Lower bounds from smaller clusters, for charges (+3, +2, −2, −3) of masses (∞, 1.5, 1, 1)

Four point charges move in continuous three-dimensional space, with H = Σ pᵢ²/2mᵢ + Σᵢ<ⱼ qᵢqⱼ/rᵢⱼ and ħ = 1. Particles 1 to 4 have charges +3, +2, −2, −3 and masses ∞, 1.5, 1, 1. E is the bottom of the spectrum. Labels such as 13 name groups of particles. Bound E by splitting H.

Bounds are rounded outwards (lower ones down, upper ones up), with each ν in the sums over pairs rounded down. Gaps, and percentages of them, come from the printed numbers.

If H is split into pieces, E is at least the sum of their ground energies. An attraction −g/r with kinetic energy νk²/2, where the momentum k is conjugate to the separation, has the ground energy −g²/(2ν). An isolated pair has ν = 1/mᵢ + 1/mⱼ:
attracting pairs | g | ν | energy alone
13 | 6 | 1 | −18
14 | 9 | 1 | −40.5
23 | 4 | 5/3 | −4.8
24 | 6 | 5/3 | −10.8

Drop the repulsions (12, 34) and divide each particle's kinetic energy equally among its attractions. Rounded down, the pairs get ν₁₃ = ν₁₄ = 0.5; ν₂₃ = ν₂₄ = 5/6, so E ≥ −½[36/0.5 + 81/0.5 + 16/(5/6) + 36/(5/6)] = −148.20. Better, particle 2 gives 0.1 to 23 and 0.9 to 24; 3 gives 0.64 to 13 and 0.36 to 23; 4 gives 0.96 to 14 and 0.04 to 24. Then ν₁₃ = ν₂₄ = 0.64; ν₁₄ = 0.96; ν₂₃ = 0.4266, and E ≥ −½[2 × 36/0.64 + 81/0.96 + 16/0.4266] ≥ −117.20.

Any combination Σcₙpₙ with cⱼ − cᵢ = 1 (and c₁ = 0) is conjugate to the separation of i and j. A semidefinite program picks
k₁₃ = 0.14p₂ + p₃ + 0.02p₄, ν₁₃ = 0.811
k₁₄ = 0.2p₂ + 0.03p₃ + p₄, ν₁₄ = 0.895
k₂₃ = −0.5p₂ + 0.5p₃ − 0.05p₄, ν₂₃ = 0.712
k₂₄ = −0.68p₂ − 0.09p₃ + 0.32p₄, ν₂₄ = 0.937
To three decimals, Σνk² is 0.663p₂² + 0.997p₃² + 0.993p₄² − 0.003p₂·p₃ − 0.01p₂·p₄ − 0.003p₃·p₄, and twice the kinetic energy is 0.667p₂² + p₃² + p₄². Unrounded, the latter minus the former is positive semidefinite. So E ≥ −½[36/0.811 + 81/0.895 + 16/0.712 + 36/0.937] ≥ −97.90.

A triple can also keep part of a repulsion. Each takes a positive part of the kinetic form, which fixes its three ν (rounded here, with their shares of the isolated values; the rest of each is spent in triples that lack that pair). Its energy is at least inf (hφ)/φ for its Hamiltonian h and any φ > 0 (Barta). Here log φ is a polynomial of 255 terms in compactified distances, and Bernstein expansions verify the infimum. With optimized shares:
134: potential −5.46/r₁₃ − 4.5/r₁₄ + 5.34/r₃₄, with ν₁₃ = 0.6982 (70%), ν₁₄ = 0.4736 (47%), ν₃₄ = 0.9745 (49%). Its pair 14 alone would have −21.38, and the triple is above −21.877.
234: potential −2.08/r₂₃ − 0.66/r₂₄ + 0.66/r₃₄, with ν₂₃ = 0.6967 (42%), ν₂₄ = 0.3194 (19%), ν₃₄ = 0.0790 (4.0%). Its pair 23 alone would have −3.105, and the triple is above −3.225.
123: potential −0.54/r₁₃ − 1.92/r₂₃ + 0.6/r₁₂, with ν₁₃ = 0.2082 (21%), ν₂₃ = 0.6246 (37%), ν₁₂ = 0.1209 (18%). Its pair 23 alone would have −2.951, and the triple is above −3.012.
124: potential −4.5/r₁₄ − 5.34/r₂₄ + 5.4/r₁₂, with ν₁₄ = 0.5257 (53%), ν₂₄ = 0.9202 (55%), ν₁₂ = 0.1081 (16%). Its pair 14 alone would have −19.26, and the triple is above −19.518.
So E ≥ −21.877 − 3.225 − 3.012 − 19.518 ≥ −47.64.

From above, 200 correlated Gaussians give E ≤ −45.30, in ball arithmetic. Relative to that energy:
pieces | E ≥ | gap | seconds
pairs, equal shares | −148.20 | 227% | –
pairs, tuned shares | −117.20 | 159% | –
pairs, mixed momenta | −97.90 | 116% | 0.02
triples | −47.64 | 5.2% | 110
Thus −47.64 ≤ E ≤ −45.30, from the row for triples. Triples close 96% of the gap that pairs leave.

The rest is uncertified. The triples' own trial energies add up to −47.29, so up to about 15% of their gap comes from bounding them, and the rest from the splitting. With the repulsions dropped, the best triples would give about −94.4. In the Gaussian state the repulsion is 4.84 (12) and 5.00 (34), or 19% of the pairs' gap of 52.60. Each triple's mean in that state exceeds its bound. The last column is the loss, relative to |E|, of the best splitting without that triple and its copies.
triple | mean | excess, over all copies | loss without it
134 | −20.613 | 1.264 | 31%
234 | −2.925 | 0.300 | 0.90%
123 | −2.749 | 0.263 | 0.79%
124 | −19.022 | 0.496 | 35%

The relaxations' optimal ⟨1/r⟩, beside the Gaussian state's:
pairs | coupling | pairs' optimum | triples' optimum | Gaussians
12 | +6 | dropped | 2.1 | 0.807
13 | −6 | 7.40 | 3.2 | 0.916
14 | −9 | 10.1 | 8.1 | 8.94
23 | −4 | 5.62 | 2.9 | 2.40
24 | −6 | 6.40 | 2.6 | 0.824
34 | +6 | dropped | 1.9 | 0.834